The third Pᵉ level of three bosons on a centre of charge 6, by projecting the repulsion

Three identical spinless bosons of unit mass and charge −1 move around a fixed charge Z = 6. In the continuum and in atomic units, H = Σᵢ(pᵢ²/2 − 6/rᵢ) + Σᵢ<ⱼ 1/rᵢⱼ. The sector Pᵉ has L = 1 and even parity, with multiplets at E₁ ≤ E₂ ≤ …. Enclose E₃.

Bounds and ranges are rounded outwards (lower ends down, upper ends up), with the blocks' levels rounded down. The shares kept and each step's gap come from the printed numbers.

Without repulsion the orbitals lie at −18/n², and Pᵉ begins with 1s2p3p at −24.5; 1s2p4p at −23.625; 1s2p5p at −23.22; 1s2p6p at −23. So E₃ ≥ −23.22. As Z → ∞ the third level becomes 1s2p5p. The hydrogenic Slater integrals of 1s2p5p, in units of Z, are F⁰ = 59/243, G¹ = 112/2187 for 1s2p; F⁰ = 0.03949, G¹ = 0.002787 for 1s5p; F⁰ = 0.03648, F² = 0.004795, G⁰ = 0.001446, G² = 0.001906 for 2p5p.

For a projector P on pair functions, Cauchy–Schwarz gives 1/r₁₂ ≥ P(P r₁₂ P)⁻¹P (Bazley). With a single function this replaces ⟨1/r₁₂⟩ by 1/⟨r₁₂⟩. At Z = 6 the three pairs of 1s2p5p Pᵉ are:
pair | number | ⟨1/r₁₂⟩ | ⟨r₁₂⟩ | share kept
1s2p P° | 1 | F⁰ + G¹/3 = 1.559 | 0.8514 | 75%
1s5p P° | 1 | F⁰ + G¹/3 = 0.2425 | 6.089 | 68%
2p5p Pᵉ | 1 | F⁰ − F²/5 − G⁰ + G²/5 = 0.2067 | 6.159 | 79%
Summed over pairs, that keeps 1.50 of a repulsion of 2.01.

Let P cover all pairs from 1s, 2p–5p, so that a boson outside this set feels no repulsion. Lower all omitted orbitals of each l to the first of them, written for instance ≥3d (Fox). This comparison Hamiltonian splits into blocks. The inner block, with all three in the set, has six states, starting at −22.315, −21.827 and −21.552. The others have infinitely degenerate levels. Here are the lowest few, one for each symmetry of the core, which is named by its largest component:
1s + ≥3d, ≥3d: −18.000 − 18/9 − 18/9 ≥ −22.000
1s2p P° + ≥6p: −21.264 − 18/36 ≥ −21.764
The first undercuts −21.552, so E₃ ≥ −22.000.

Next we add hydrogenic shells or compact orbitals r^(l+j) exp(−4.8r), j = 0, 1, …, whose one-boson levels are also replaced by lower bounds. Compact (1,1) means one s and one p in all. At each step E₃ lies above the lesser of the two block columns, and below full CI in the same orbitals, all verified in interval arithmetic. Gaps are relative to 1.788, the best CI energy's rise above −23.22, and times leave out the integrals and the other moves.
step | added | states | inner block's third level | lowest other block | CI | gap | seconds | other moves tried, and their gaps
1 | 1s, 2p–5p | 6 | −21.552 | 1s + ≥3d, ≥3d at −22.000 | −20.983 | 57% | 0.03 | –
2 | 6p–7p, 3d | 51 | −21.607 | P° + ≥8p at −21.539 | −21.388 | 12% | 0.02 | compact (1,1): 51%
3 | compact (1,1) | 91 | −21.525 | P° + ≥8p at −21.458 | −21.418 | 6.0% | 0.02 | 8p: 12%
4 | compact (2,2,1) | 217 | −21.470 | P° + ≥8p at −21.408 | −21.429 | 2.3% | 0.04 | 8p: 5.9%
5 | compact (3,3,2,1) | 465 | −21.459 | P° + ≥8p at −21.398 | −21.430 | 1.6% | 0.06 | 8p: 2.3%; 4d: 2.2%
6 | compact (5,4,3,2) | 916 | −21.452 | P° + ≥8p at −21.392 | −21.431 | 1.2% | 0.1 | 8p: 1.6%; 4d: 1.6%
7 | compact (7,6,5,4,3) | 2925 | −21.445 | P° + ≥8p at −21.386 | −21.432 | 0.73% | 0.3 | 8p: 1.2%; 4d: 1.1%
8 | 4d | 3343 | −21.445 | P° + ≥8p at −21.386 | −21.432 | 0.73% | 0.7 | 8p: 0.73%
Step 2 moves the limiting block's ≥3d to ≥4d for two bosons, worth 18(1/9 − 1/16 + 1/9 − 1/16) = 1.75, and the bound, now set by the inner block, gains 0.393. Thus −21.445 ≤ E₃ ≤ −21.432, from step 8.

These diagnostics are uncertified, and use unrounded values. The last CI state's repulsion of 1.57 comes mainly from the pair symmetries below. The fourth column is the share that the projection misses in each step's own CI state. The last is how far the third inner level, whichever state that then is, falls if this symmetry's repulsion is dropped.
symmetry | pairs | repulsion | missed at steps 1–8 | fall
P° | 2.00 | 1.42 | 24%, 13%, 5.0%, 2.4%, 1.6%, 1.2%, 0.78%, 0.78% | 1.58
Pᵉ | 1.00 | 0.146 | 19%, 1.4%, 1.3%, 0.88%, 0.76%, 0.56%, 0.29%, 0.26% | 0.159
In all 0.011 is missed, 97% of it in P° pairs, against a last gap of 0.013. Traces aside, the CI state (in brackets, the inner block's) has 1.000 (1.000) s and 2.000 (2.000) p bosons, and in unscreened orbitals it includes 62% (61%) 1s2p6p, 21% (22%) 1s2p5p, 9.7% (9.9%) 1s2p4p and 2.5% (2.5%) 1s2p3p.

A core with L = 0 and even parity can't couple with a free boson to Pᵉ. The Pᵉ continuum starts at the lowest P° level of two bosons, which a separate calculation puts in [−21.094, −21.093]. So E₃ is bound by 0.338 to 0.352. Step 8's other eigenvalues put E₁ in [−22.104, −22.089] and E₂ in [−21.646, −21.632]. With the inner block's next level in place of its third, the lower bound on E₄ first clears −21.432 at step 4, with −21.408, and reaches −21.386 at step 7, which proves E₄ − E₃ ≥ 0.046.

Beyond first order, Δ = E₃ + (129/200)Z² − 0.33474Z lies in [−0.234, −0.220]. Projection and CI at other charges give:
Z = 4 (1s, 2p–9p, 3d–4d + 25 compact): E₃ in [−9.2047, −9.1996], Δ in [−0.2237, −0.2185]
Z = 10 (1s, 2p–7p, 3d + 25 compact): E₃ in [−61.404, −61.373], Δ in [−0.252, −0.220]